How a potential on C5 polarizes the rest of 3-borylpyridine

3-Borylpyridine, C₅H₆BN, is the planar ring N–CH–C(BH₂)–CH–CH–CH, numbered 1 to 6 in that order, with B7 on C3. The ring atoms lie on a circle in the yz plane, with z pointing from its centre to N1 and numbers increasing from +z towards +y, and outside bonds are radial (120° angles within substituents). It has N1–C2 = 1.33, C2–C3 = 1.42, C3–C4 = 1.41, C4–C5 = 1.39, C5–C6 = 1.40, C6–N1 = 1.33, C3–B7 = 1.55, C–H = 1.09 and B–H = 1.19 Å. Ĥ is the Coulomb Hamiltonian of 6 π electrons (42 more are frozen) in 7 orbitals: π₁² π₂² π₃² of Hartree–Fock (RHF) in cc-pVDZ, and the 4 virtual π combinations closest to the STO-3G space. Its rounded integrals define a finite-basis problem, not the continuum one. Energies are in Eh, with totals counted from E(RHF) = −271.971 Eh. The Fock levels are π₁ −0.542 (28% on N1), π₂ −0.385 (34% on C4), π₃ −0.352 (27% on C5), π₄ 0.142 (46% on B7), π₅ 0.216 (30% on C2), π₆ 0.295 (41% on B7) and π₇ 0.461 (24% on C3). Percentages are uncertified weights of orbitals on atoms and, below, of vectors in excitations i → a of the RHF determinant (only the largest are listed).

ψ is the lowest of 490 ¹A′ states (in Cs), with energy E₀. Let O_b be the number of π electrons on atom b, in Löwdin-orthogonalized projections of the valence STO-3G functions. Adding −εO_a to Ĥ, where a is C5, changes ⟨O_b⟩ by εR_b to first order. Bound R_b, first when b is C6. Bounds are rounded outwards. Widths are taken from the printed bounds; other table entries, intermediate steps and diagnostics use unrounded values.

As an exception, the self-response's ratio to the uncoupled one comes from the printed numbers. Its range is rounded outwards.

R_b = 2⟨f|K⁻¹|g⟩, where K = Ĥ − E₀, and f and g are the parts of O_aψ and O_bψ orthogonal to ψ. An untimed diagonalization, then verified, supplies ψ and the gap in K ⪰ Δ for each symmetry in which f has a part:
symmetry | states | lowest state | Δ | f consists of | ‖f‖ | ‖g‖ | ⟨f, g⟩
¹A′ | 489 | 26% π₂ → π₄ | 0.232 | 19% π₃ → π₅ and 14% π₃ → π₇ | 0.607 | 0.6024 | −0.1696

For any x and y, with residuals r = f − Kx and s = g − Ky, J = ⟨f, y⟩ + ⟨x, s⟩ is off by ⟨r|K⁻¹|s⟩. As ‖2K⁻¹ − 1/Δ‖ ≤ 1/Δ, R_b lies in 2J + (⟨r, s⟩ ± ‖r‖‖s‖)/Δ (Barnsley–Robinson). With x = y = 0 this is (−0.1696 ± 0.6070×0.6024)/0.232 ≈ [−2.31, 0.85]. Taking x = f/ω, with f's mean excitation energy ω = 0.513, and y likewise, gives −0.6296 + (−0.01285 ± 0.1377×0.1542)/0.232 ≈ [−0.78, −0.59]. Later rows make J stationary in larger spaces: the span of O_cψ over all atoms c, or excitations of the determinant. Widths are relative to the uncertified R_b = −0.676.
x and y | dimension | ms | 2J | centre shift | ± | R_b | relative width | R_a
x = y = 0 | 0 | 0.9 | 0 | −0.731 | 1.576 | [−2.31, 0.85] | 467% | [0.00, 3.18]
x ∝ f, y ∝ g | 1 | 1 | −0.63 | −0.055 | 0.092 | [−0.78, −0.59] | 28% | [1.43, 1.60]
span of all O_cψ | 6 | 1 | −0.629 | −0.057 | 0.079 | [−0.77, −0.60] | 25% | [1.44, 1.60]
singles | 12 | 2 | −0.616 | −0.168 | 0.569 | [−1.36, −0.21] | 170% | [1.27, 2.42]
up to doubles | 90 | 2 | −0.62 | −0.164 | 0.394 | [−1.18, −0.39] | 117% | [1.35, 2.17]
up to triples | 254 | 3 | −0.6757 | −0.0032 | 0.0251 | [−0.705, −0.653] | 7.7% | [1.496, 1.547]
up to quadruples | 419 | 5 | −0.6754 | −0.0045 | 0.0088 | [−0.689, −0.671] | 2.7% | [1.500, 1.520]
up to quintuples | 479 | 5 | −0.6763859 | −0.0000086 | 0.0000386 | [−0.676434, −0.676355] | 0.012% | [1.502634, 1.502677]

The 6 vectors made from the correlated ψ give an interval 4.6 times narrower than the 90 excitations of the determinant.

For all atoms, beside the uncertified sum over uncoupled RHF orbitals:
b | bonds from C5 | ⟨f, g⟩ | uncoupled | x ∝ f, y ∝ g | span of all O_cψ | up to quintuples | first of all the trial spaces to fix the sign
C5 | 0 | 0.3685 | 1.455 | [1.43, 1.60] | [1.44, 1.60] | [1.502634, 1.502677] | x ∝ f, y ∝ g
C4 | 1 | −0.1800 | −0.616 | [−0.82, −0.62] | [−0.81, −0.64] | [−0.71087, −0.71075] | x ∝ f, y ∝ g
C6 | 1 | −0.1696 | −0.575 | [−0.78, −0.59] | [−0.77, −0.60] | [−0.676434, −0.676355] | x ∝ f, y ∝ g
N1 | 2 | 0.0064 | 0.017 | [0.01, 0.17] | [0.02, 0.16] | [0.084219, 0.084315] | x ∝ f, y ∝ g
C3 | 2 | 0.0071 | 0.018 | [0.00, 0.18] | [0.01, 0.18] | [0.08738, 0.08758] | span of all O_cψ
C2 | 3 | −0.0303 | −0.297 | [−0.38, −0.18] | [−0.37, −0.20] | [−0.27887, −0.27876] | x ∝ f, y ∝ g
B7 | 3 | −0.0021 | −0.002 | [−0.07, 0.05] | [−0.040, 0.023] | [−0.00849, −0.00827] | up to quintuples

The signs provably alternate with the number of bonds. By the best bounds on R_a, the self-response is 1.03 to 1.04 times the uncoupled one.